Is there a complete gap above band 1 of a centred rectangular lattice with plane group c2mm?

An atom in the infinite continuum has H = −∇² + V with

V = −4 cos x cos y + 2 cos 2y.

The coordinates are the phases bᵢ·r of the conventional cell's reciprocal basis, so ∇² = ∂x² + 1.5∂y², with energies in units of ħ²b₁²/2m. Reciprocal vectors G = (h, j) have integer entries with h + j even, and |G|² = h² + 1.5j². Bound Δ = min E₂(k) − max E₁(k), over the whole Brillouin zone of the primitive cell.

Bounds are rounded outwards (lower ones down, upper ones up), and squared distances are rounded up. Percentages and bounds on Δ come from the printed numbers, unless marked “before rounding” or “by slope”.

Term by term V ≥ −(4×1 + 2×1) = −6, and subdividing the cell proves V ≥ v = −3.01.

Symmetry and time reversal leave 1/4 of the zone, a quadrilateral with corners Γ = (0, 0), (1, 0), (1, 1/6) and (0, 5/6), where |k|² ≤ 25/24. Plane waves up to a cutoff give upper bounds. On the rest H(k) ≥ d(G) = (|G| − |k|max)² − 3.01. If every d exceeds 1.1, subtracting Σ V|G⟩⟨G|V/(d − 1.1) over them (Schur) gives a lower matrix, whose levels below 1.1 are lower bounds at every k. Where a coarse search puts the edges, the two matrices give:

G² up to | waves | least d | E₁ at (1, 0) | E₂ at (1, 0)
6 | 9 | (√10 − 1.02)² − 3.01 ≈ 1.6 | [−6.054, −0.505] | [−1.936, 0.345]
16 | 23 | (√22 − 1.02)² − 3.01 ≈ 10.5 | [−0.6245, −0.6210] | [0.1518, 0.1594]
38.5 | 51 | (√40 − 1.02)² − 3.01 ≈ 25.1 | [−0.622837, −0.622826] | [0.155653, 0.155665]

With 51 waves, the symmetry points and corners show that Δ ≤ 0.156 + 0.623 = 0.779:

k | levels for V = 0 | E₁ | E₂
Γ | 0, 5/2 (×4) | [−1.073, −1.072] | [0.966, 0.967]
(1/2, 1/2) | 5/8 (×2) | [−0.860, −0.859] | [0.171, 0.172]
(1, 0) | 1 (×2) | [−0.623, −0.622] | [0.155, 0.156]
(1, 1/6) | 25/24 (×3) | [−0.665, −0.664] | [0.199, 0.200]

In between, use that H(k) − |k|² is affine in k. Cut the domain into six cells and freeze the lowest state of each centre. Its energy is at least E₁ and convex in k, so the corners prove E₁ ≤ −0.431:

corners | top Ritz value there
Γ, (1/2, 0), (1/2, 1/12) | −1.035, −0.885, −0.879
Γ, (1/2, 1/12), (1/2, 1/2) | −0.985, −0.878, −0.658
Γ, (1/2, 1/2), (0, 5/6) | −0.856, −0.726, −0.448
(1/2, 0), (1, 0), (1/2, 1/12) | −0.872, −0.431, −0.869
(1/2, 1/12), (1, 0), (1, 1/6) | −0.737, −0.542, −0.571
(1/2, 1/12), (1, 1/6), (1/2, 1/2) | −0.780, −0.509, −0.792

For E₂, cut the domain afresh, and in each cell add to the lower matrix a large multiple of the projector on the centre's lowest state. That has rank one, so the least eigenvalue μ is still at most E₂. For any point c, μ − |k − c|² is concave in k, so its least value at the corners bounds the whole cell. With rounded entries this gives E₂ ≥ 0.004, as the worst cell keeps the better bound that the same test gave on a larger cell, from which it was cut:

corners | μ there | c | squared distance to c | least difference | bound kept from a larger cell
Γ, (1/4, 1/4), (0, 5/12) | 0.938, 0.508, 0.565 | (0.19, 0.29) | 0.163, 0.006, 0.061 | 0.502 | –
Γ, (1/2, 1/12), (1/2, 1/2) | 0.935, 0.372, −0.008 | (1/2, 1/2) | 0.625, 0.261, 0 | −0.008 | 0.004 on Γ, (1, 1/6), (1/2, 1/2)
Γ, (1, 0), (1, 1/6) | 0.958, 0.145, 0.109 | (0.91, 0.15) | 0.862, 0.042, 0.009 | 0.096 | –
(0, 5/12), (1/2, 1/2), (0, 5/6) | 0.538, 0.133, 0.121 | (0.24, 0.67) | 0.154, 0.111, 0.098 | 0.022 | –
(1/4, 1/4), (1/2, 1/2), (0, 5/12) | 0.497, 0.068, 0.586 | (1/2, 1/2) | 0.157, 0, 0.261 | 0.068 | –
(1/2, 1/12), (1, 1/6), (1/2, 1/2) | 0.287, 0.199, 0.142 | (0.72, 0.36) | 0.164, 0.135, 0.078 | 0.064 | –

Conversely, E₁ ≥ −0.622837 at (1, 0) and E₂ ≤ 0.155665 there too, so Δ ≤ 0.778502. The slack is the distance to that, as a share of its size. Now bisect the worst cell repeatedly, each half keeping its parent's bound if that is better. Here the corner values and distances aren't rounded. For comparison, the last column uses only that √(E + 3.01) has slope at most 1 in k, with at least as many cells.

cells | max E₁ ≤ | min E₂ ≥ | Δ ≥ | slack | time | Δ ≥, by slope
2 + 2 | −0.294 | −0.334 | −0.040 | 105% | 11 ms | −3.393
6 + 6 | −0.431 | 0.004 | 0.435 | 44% | 41 ms | −2.015
24 + 24 | −0.609 | 0.144 | 0.753 | 3.3% | 0.2 s | −0.307
100 + 100 | −0.622826 | 0.155653 | 0.778479 | 0.0030% | 0.8 s | 0.377

So 0.778479 ≤ Δ ≤ 0.778502, and the gap is complete. Before rounding, the cutoff's uncertainty in the two levels behind the upper bound makes up nearly all of this interval. Discarding the cells whose bounds rule them out puts the maximum within 0.013 of (1, 0) and the minimum within 0.0064 of (1, 0), up to symmetry.

The same proof at other depths gives:

V scaled by | max E₁ | min E₂ | Δ
0.25 | [0.725, 0.726] | [0.749, 0.750] | [0.023, 0.025]
0.5 | [0.305, 0.306] | [0.672, 0.673] | [0.366, 0.368]
0.75 | [−0.150, −0.149] | [0.464, 0.465] | [0.613, 0.615]
1 | [−0.622837, −0.622826] | [0.155653, 0.155665] | [0.778479, 0.778502]